Particular solutions in a convex quadrilateral

The vertices are A(0, 0), B(1, 0), C(3, 1) and D(1, 1), anticlockwise. Enclose the lowest eigenvalues of the continuum −∇² with hard walls.

Bounds are rounded outwards (lower ones down, upper ones up), and the relative error ε is rounded up.

In polar coordinates about a corner, with θ = 0 on the next side and continuous across the polygon, write [ν] = J_ν(4.46r) sin νθ. If ν is a multiple of 180°/angle, this vanishes on both adjacent sides. The sum u of the terms below solves −∇²u = 4.46²u exactly, and is fitted to be small on the walls. Every fit starts from an accurate finite-element estimate of the level.

corner | angle | terms | r, θ at (1.2, 0.6) | value there
A | 45° | −0.14[4] − 0.02[8] | 1.342, 26.6° | −0.048
B | 153.43° | 0.52[1.173] + 0.42[2.346] + 0.1[3.519] − 0.01[4.693] + 0.17[5.866] + 0.07[7.039] | 0.6325, 45.0° | 0.363
C | 26.57° | −0.26[6.776] | 1.844, 12.5° | −0.088
D | 135° | 1.49[4/3] + 0.06[8/3] + 0.4[4] − 0.22[16/3] − 0.13[20/3] | 0.4472, 71.6° | 0.770

side | u at its midpoint, corner by corner | proved bound on its size along the side
AB | 0.029 − 0.033 = −0.004 | 0.036
BC | 0.026 − 0.037 = −0.011 | 0.036
CD | 0.0335 − 0.0389 = −0.0054 | 0.020
DA | −0.0321 + 0.0279 = −0.0042 | 0.020

On the disc of radius 0.4 about (1.2, 0.6), the angular mean of u is 0.997 J₀(4.46r), whose square integrates to 0.997²π×0.4²(J₀² + J₁²), with J₀ = 0.349 and J₁ = 0.581 at the rim. So ‖u‖ ≥ 0.479. Then ε = (wall maximum)√area/‖u‖ ≤ 0.036√1.5/0.479 ≤ 0.093, and Moler–Payne puts a level between 4.46²/(1 ± ε), in [18.1, 22.0]. It is λ₁, since finite elements prove λ₂ ≥ 33.2. Longer sums, with the wavenumber refitted, give:

terms | relative error ε | lower | upper | time
16 | 0.079 | 18.4 | 21.6 | 0.1 s
24 | 0.0031 | 19.97 | 20.11 | 0.2 s
32 | 0.00052 | 20.027 | 20.049 | 0.3 s
40 | 0.00029 | 20.032 | 20.044 | 0.3 s
48 | 2.0×10⁻⁶ | 20.037983 | 20.038064 | 0.4 s

With one corner left out and all 32 terms placed at the others, ε is 0.021 without B (ν = 1.173), 0.021 without D (ν = 4/3), 0.020 without A (ν = 4) and 0.00095 without C (ν = 6.776).

Higher levels are enclosed in the same way, and numbered by finite-element bounds on their neighbours.

level | the one before ≤ | the next ≥ | ε, 48 terms | enclosure
2 | 20.1 | 47.1 | 9.7×10⁻⁷ | 33.587268 to 33.587334
3 | 33.6 | 63.2 | 4.0×10⁻⁵ | 47.7731 to 47.7770
4 | 47.8 | 65.6 | 0.00034 | 64.381 to 64.426